A donor in a prolate valley and a parabolic well

The masses along x, y and z are 1, 1 and 5. In effective atomic units H = ½p_x² + ½p_y² + 0.1p_z² + 0.9z² − 1/r. Enclose E, the second level with L_z = m = 0 and even parity under z → −z, in the 3D continuum.

Bounds are rounded outwards (lower ones down, upper ones up), and each ε up to which W ≥ 0 is proved is rounded down. Gaps and percentages come from the printed numbers.

Without the attraction the spectrum starts at E₀ = 0.3, the zero-point energy of the well.

Lowering every inverse mass to 0.2 and dropping the harmonic term leaves a Coulomb level with n = 2, so E ≥ −1/(2·0.2·2²) ≥ −0.6250.

To prove E ≥ ε, show that H − ε has at most one negative eigenvalue. For a share t of the kinetic energy, write H − ε = [t(p² + λ²)/2 − 1/r] + W. The bracket is diagonal in the Sturmians, which are Coulomb functions with the common exponent λ and ⟨1/r⟩ = 1. Its entries are tλn − 1, with n = radial nodes + ℓ + 1, so only the first few are negative. W is a sum of squares ‖Xψ‖². Projecting each Xψ on a few Sturmians can only lower it, and leaves a finite matrix (Bazley–Fox).

Take t = 0.2, λ = 1.75 and ε = −0.3063, so that W = 0.4(p_x² + p_y²) + 0.9z² + 0.00005. Drop the last term, which is positive. Let c₁ to c₈ be ψ's coefficients on (nℓ) = 1s, 2s, 3s, 3d, 4s, 4d, 5s, 5d. The bracket is nonnegative on all others, and on these it gives
  −0.65c₁² − 0.3c₂² + 0.05c₃² + 0.05c₄² + 0.4c₅² + 0.4c₆² + 0.75c₇² + 0.75c₈².
Projected on n ≤ 3, the term in p_x² + p_y² adds
  0.4200(c₁ + (√2/3)c₂ − (√3/3)c₃ + (√6/3)c₄ − (1/3)c₅ + (1/3)c₆)²
  + 0.4667(c₂ − (√2/2)c₅ + (√2/2)c₆)².
The term in z² adds
  0.1679(c₁ − (3√2/2)c₂ + √3 c₃ + √6 c₄ − (1/2)c₅ − c₆)²
  + 0.4198(c₂ − √6 c₃ − (4√3/5)c₄ + (3√2/2)c₅ + (9√2/5)c₆ − (√10/5)c₇ − (2√7/5)c₈)².
The sum has the diagonal −0.0621, 1.44, 3.21, 2.14, 2.61, 3.57, 0.918, 1.22. Eliminating c₈ down to c₁ gives the pivots 1.22, 0.853, 2.32, 1.29, 1.06, 0.455, 0.0050, −0.648. With only one negative pivot, E ≥ −0.3063.

Now every square is projected on n ≤ N + 1 and ℓ ≤ max ℓ + 1. The upper bound is Rayleigh–Ritz's on n ≤ N, with its own λ, and both are checked in interval arithmetic.
N | max ℓ | functions | λ | t | lower | upper | gap/binding | seconds, given λ
2 | 1 | 2 | 1.9 | 0.18 | −0.34 | 1.7 | 12 | 0.05
3 | 2 | 4 | 1.8 | 0.17 | −0.24 | 0.96 | 6.9 | 0.06
5 | 4 | 9 | 1.8 | 0.13 | −0.11 | 0.47 | 3.3 | 0.06
7 | 6 | 16 | 2 | 0.089 | −0.03 | 0.32 | 2.0 | 0.06
10 | 9 | 30 | 2 | 0.068 | 0.061 | 0.24 | 1.0 | 0.06
14 | 13 | 56 | 2.5 | 0.041 | 0.107 | 0.167 | 0.34 | 0.07
20 | 17 | 108 | 3 | 0.029 | 0.1205 | 0.143 | 0.13 | 0.09
28 | 21 | 198 | 4 | 0.018 | 0.1235 | 0.1324 | 0.051 | 0.2
40 | 27 | 378 | 5 | 0.012 | 0.12454 | 0.1270 | 0.014 | 0.3
55 | 35 | 684 | 6 | 0.0089 | 0.12475 | 0.12522 | 0.0027 | 1
λ and t are only roughly tuned in each row, so a row can do worse than an earlier bound. The binding energy obeys 0.17478 ≤ E₀ − E ≤ 0.17525, and relative gaps use its lower end. The earlier lower bounds fall short of the best upper one by 429% (heaviest mass) and 247% (the worked projection).

At N = 28 and ε = 0.1235, W = 0.491(p_x² + p_y²) + 0.091|p_z − 3iz|² + 0.081z² + 0.0055. Without the term in p_x² + p_y², the bound is −3.8; without |p_z − 3iz|², the bound is −0.29; without z², the bound is 0.110.

Keeping only the lowest angular momenta, at N = 28 and the same λ, with t searched afresh:
max ℓ | its weight in ψ at N = 55 (uncertified) | lower | upper
0 | 0.2893 | −0.18 | 1.4
2 | 0.2616 | −0.05 | 0.68
4 | 0.1794 | 0.033 | 0.43
6 | 0.1120 | 0.081 | 0.30
8 | 0.0667 | 0.109 | 0.24

At N = 28 and λ = 4, a small t leaves more Sturmians with tλn < 1, and a large t makes W ≥ 0 fail sooner:
t | 1/(tλ) | W ≥ 0 is proved up to ε = | lower
0.002 | 125 | 0.2810 | none found
0.004 | 62.5 | 0.2620 | none found
0.01 | 25.0 | 0.2050 | −0.68
0.018 | 13.9 | 0.1290 | 0.1235
0.035 | 7.14 | −0.0325 | −0.033

The best Ritz function's moments (uncertified) are ⟨1/r⟩ ≈ 0.347, ⟨x² + y²⟩ ≈ 21.9, ⟨z²⟩ ≈ 0.166, ⟨p_x² + p_y²⟩ ≈ 0.321 and ⟨p_z²⟩ ≈ 1.62.

Other levels, bounded the same way:
sector | level | lower | upper | level − E ≥ | ≤
m = 1, even in z | 1 | 0.09148 | 0.09199 | −0.03374 | −0.03276
m = 0, even in z | 1 | −0.68255 | −0.68252 | −0.80777 | −0.80727

Varying the coefficient of z²:
coefficient of z² | E₀ | binding at least | at most
0.144 | 0.12 | 0.18170 | 0.18177
0.576 | 0.24 | 0.1739 | 0.1750
0.9 | 0.3 | 0.17478 | 0.17525